The occupation of π₇ in barbituric acid from density matrices under an energy cap

Barbituric acid, C₄H₄N₂O₃, has the SMILES O=C1CC(=O)NC(=O)N1, whose order numbers its heavy atoms. Its heavy atoms are held planar, with these (x, y, z) in Å and their images under x → −x and y → −y: O1 (0, −2.39, −1.10), C2 (0, −1.30, −0.57), C3 (0, 0, −1.35), N6 (0, 1.17, 0.82), C7 (0, 0, 1.57), O8 (0, 0, 2.78), H on C3 (0.87, 0, −2.01). The other hydrogens lie on the outer bisectors, with N–H = 1.01 Å. π means odd in x. Ĥ is the Coulomb Hamiltonian of 8 of its 12 valence π electrons (58 electrons in all are frozen) in 8 orbitals: π₃² π₄² π₅² π₆² of Hartree–Fock (RHF) in cc-pVDZ, and the 4 virtual π combinations closest to the STO-3G space. Its rounded integrals define a finite-basis problem, not the continuum one. Energies are in mEh, with totals counted from E(RHF) = −487.399 Eh. The Fock levels are π₃ −604, π₄ −531 (19% each on O1 and O5), π₅ −454 (32% each on N6 and N9), π₆ −447 (38% on O8), π₇ 175 (24% on C7), π₈ 229 (31% each on C2 and C4), π₉ 308 (38% on C7) and π₁₀ 610. Percentages are uncertified weights of orbitals on atoms and, below, of vectors in excitations i → a of the RHF determinant (only the largest are listed).

ψ is the lowest of 900 ¹A₁ states (in C₂v), and A is the occupation of π₇, the number of electrons in that orbital. Operators are projected on these states. Enclose ⟨A⟩ in ψ by semidefinite programs over the 583 elements of the one- and two-electron density matrices, given the electron number N, the spin S and an upper bound U on the energy. Bounds are rounded outwards. Widths are taken from the printed bounds; other table entries, intermediate steps and diagnostics use unrounded values.

The one-electron matrix of A has the rounded eigenvalues 0 (×7), 1. Filling the unrounded ones from either end with 4 pairs gives A₋ = 0 ≤ A ≤ A₊ = 2. Every state has ⟨O†O⟩ ≥ 0 for O ~ aa (D), a†a† (Q) and a†a (G), and ⟨O†O + OO†⟩ ≥ 0 for aaa (T1) and a†aa (T2). For O ~ a†a that keep its spin and spatial symmetry, the eigenstate ψ also obeys 13 Brillouin equations ⟨[Ĥ, O]⟩ = 0 (B) and, being the lowest, stability, ⟨[O†, [Ĥ, O]]⟩ ≥ 0 (St). So ⟨A⟩ lies between the extremes of A over all density matrices that pass these tests and have ⟨Ĥ⟩ ≤ U; no gap is needed. With U = −46.46, from full CI, verified dual solutions give these intervals, whose widths are in units of 0.0364, the distance from RHF's 0 to the uncertified true 0.0364:
conditions | largest block | seconds | energy ≥ | ⟨A⟩ | width
D and occupations ≤ 2 | 21 | 0.24 | −2368 | [A₋, A₊] | 55
DQ | 21 | 0.44 | −99 | [0.00, 1.25] | 34
DQG | 34 | 0.78 | −52.0 | [0.011, 0.097] | 2.4
DQG + B | 34 | 0.79 | −52.0 | [0.012, 0.095] | 2.3
DQG + T1 + T2 | 260 | 30 | −46.57 | [0.0319, 0.0419] | 0.27
DQG + T1 + T2 + B | 260 | 30 | −46.57 | [0.0320, 0.0418] | 0.27

B removes 3.5% of the DQG width. It cannot raise the energy bound, since the relaxed set is closed under orbital rotations. T1 and T2 take the distance from that bound to U from 5.54 to 0.11, for which a square-root law predicts a width of 0.086×√(0.11/5.54) ≈ 0.012; it is 0.01. Keeping occupations between 0 and 2, DQG + B gives [0.00, 0.13] without D, [0.00, 0.15] without Q and [0.00, 1.25] without G.

On states of this N and S, with the squares O†O sorted by O's spin, the DQG certificates read, with rounded multipliers, A − 0.011 ⪰ 0.00158(U − Ĥ) + squares, whose mean in ψ includes 40% from singlet G, 29% from triplet G and 14% from singlet D; and 0.097 − A ⪰ 0.00601(U − Ĥ) + squares, whose mean in ψ includes 38% from singlet G, 21% from triplet G and 20% from singlet Q. DQG's extreme one-electron density matrices (uncertified) differ most in:
element | of A | at the minimum | in ψ | at the maximum
π₇ | 1 | 0.012 | 0.036 | 0.096
π₄–π₇ | 0 | 0.012 | 0.038 | 0.089
π₆ | 0 | 1.983 | 1.972 | 1.944
π₄ | 0 | 1.985 | 1.973 | 1.954
The minimum has |⟨[Ĥ, O]⟩| = 15 for the rotation of π₄ into π₇, and a violated doublet T2 condition, led by a†(π₆) a(π₅) a(π₉). The maximum has |⟨[Ĥ, O]⟩| = 29 for the rotation of π₄ into π₇, and a violated doublet T2 condition, led by a†(π₆) a(π₅) a(π₇).

Looser caps give these intervals, beside the extremes over genuine states under the same cap:
cap U | all ¹A₁ states (uncertified) | DQG | DQG + B | DQG + B + St
none | – | [A₋, A₊] | [A₋, A₊] | [A₋, A₊]
0 (RHF) | [0.00, 0.24] | [A₋, 0.29] | [A₋, 0.29] | [A₋, 0.29]
−44.9 (CISD) | [0.020, 0.059] | [0.009, 0.106] | [0.009, 0.104] | [0.009, 0.104]
−46.46 (full CI) | [0.0354, 0.0375] | [0.011, 0.097] | [0.012, 0.095] | [0.012, 0.095]